Eight spin-polarized electrons on Haldane's sphere at 2l = 18 with V₁ and V₃ repulsion

N = 8 spin-polarized electrons share the 19 orbitals of one Landau level on a sphere, a finite shell with l = 9. That is one flux quantum above the value 2l = 2 N + 1 of the anti-Pfaffian ν = 1/2 state. With n_m the number of pairs of angular momentum 2l − m (m odd), and Haldane's pseudopotentials V_m as coefficients,
H = n₁ + 0.25 n₃.
Bound the ground-state energy E.

Bounds are rounded outwards (lower ones down, upper ones up), and the certificate's constant down. Gaps come from the printed numbers.

The 9 numbers n_m ≥ 0 sum to 28. Spread evenly over the pair states they give 7.00, the mean energy of all 75,582 states. The occupations 0011110000000111100 of the L_z orbitals give E ≤ 4.62. An unrestricted determinant (70 ms) gives E ≤ 4.27. The best vector in 2,430 occupation states (80 ms) gives E ≤ 3.59. Gaps to the best upper bound are given as shares of the 3.41 gained below that mean.

Minimizing ⟨H⟩ over mean n_m, under conditions that every state obeys, bounds E from below. The rank-k density multipole has the square G_k = 8 + 2 Σ R_k(m) n_m ≥ 0, where the 6j symbol in R_k(m) = 19(−1)^m{9 9 18−m; 9 9 k} makes it a polynomial in x = (18 − m)(19 − m)/180 − 1: R₁ = x, R₂ = (180 x² + x − 60)/119.
The G_k with k ≤ 1 leave the bound at the trivial 0.
With G₁ and G₂ alone, the minimum 1.46 has n₃ ≈ 5.85, n₅ ≈ 15.95 and n₁₇ = 316/51, where R₂ ≈ −0.333, −0.504, 0.967 and G₁ = G₂ = 0. Dually, with rounded multipliers, every V_m ≥ 0.1891 + 0.5705 R₁ + 0.3879 R₂, and Σ R_k n_m ≥ −4, so E ≥ 28·0.1891 − 4·0.9584 ≥ 1.46.
With G₁, …, G₃ alone, the minimum 2.47 has n₃ ≈ 9.91, n₅ ≈ 8.26, n₁₁ ≈ 5.55 and n₁₃ ≈ 4.28, where R₃ ≈ −0.424, −0.031, 0.228, −0.187 and G₁ = G₂ = G₃ = 0. Dually, again with rounded multipliers, every V_m ≥ 0.3223 + 0.7445 R₁ + 0.6404 R₂ + 0.2523 R₃, so E ≥ 28·0.3223 − 4·1.6372 ≥ 2.47.
Each row gives the bound, and the multipole that its minimum violates most, both from unrounded n_m.
conditions | E ≥ | gap | worst multipole | time
G_k, k ≤ 1 | 0.00 | 105% | G₂ = −17 | <1 ms
G_k, k ≤ 2 | 1.46 | 62% | G₃ = −9.5 | <1 ms
G_k, k ≤ 3 | 2.47 | 33% | all ≥ 0 | <1 ms

A rounded certificate for the full linear program subtracts
0.372 G₁ + 0.32 G₂ + 0.126 G₃
from H, leaving the constant −6.5440 and pair energies ≥ 0.3220. So E ≥ 28·0.3220 − 6.5440 ≥ 2.47. The best trial state's excess of 1.12 over that sits, by unrounded values, in G₃ (32%), G₂ (25%), G₁ (16%), n₇ (12%), n₁ (6%) and n₉ (6%), with the other 3% in smaller terms.

For cubic O, O†O + OO† has no three-body part, so it constrains the n_m too. Its positivity for O = a†a†a† (T1: 23 blocks up to 3×3, 30 ms) gives 2.80 (gap 23%). Adding O = a†a†a (T2: 27 blocks up to 9×9, 0.1 s) gives 3.15 (gap 13%). In all, 3.15 ≤ E ≤ 3.59, with the lower bound from the run with T2, whose own certificate isn't printed.

The mean n_m at each optimum, and the structure factor from all the unrounded n_m (uncertified):
m | x | spread evenly | linear program | + T1, T2 | best trial
1 | 0.70 | 5.73 | 0 | 0.94 | 1.44
3 | 0.33 | 5.08 | 9.91 | 8.83 | 8.61
5 | 0.01 | 4.42 | 8.26 | 5.93 | 5.16
7 | −0.27 | 3.77 | 0 | 2.70 | 3.06
9 | −0.50 | 3.11 | 0 | 2.38 | 2.99
11 | −0.69 | 2.46 | 5.55 | 2.99 | 2.93
13 | −0.83 | 1.80 | 4.28 | 2.59 | 2.19
15 | −0.93 | 1.15 | 0 | 1.28 | 1.20
17 | −0.99 | 0.49 | 0 | 0.36 | 0.43
G_k/8 for k = 1, …, 12, linear program: 0, 0, 0, 0.97, 2.82, 0.57, 0.70, 1.13, 0.28, 0.37, 0.05, 0.13.
+ T1, T2: 0.00, 0.07, 0.24, 1.14, 1.76, 1.05, 0.87, 0.65, 0.45, 0.36, 0.33, 0.41.
Best trial: 0.06, 0.11, 0.36, 1.02, 1.57, 1.16, 0.82, 0.59, 0.43, 0.37, 0.39, 0.48.

With the same H and other fluxes:
2l | E ≥ | E ≤
16 | 4.42 | 4.54
17 | 3.74 | 4.05
18 | 3.15 | 3.59
19 | 2.63 | 3.07
The cusp E(17) + E(19) − 2E(18) lies between −0.81 and 0.82, which leaves its sign open.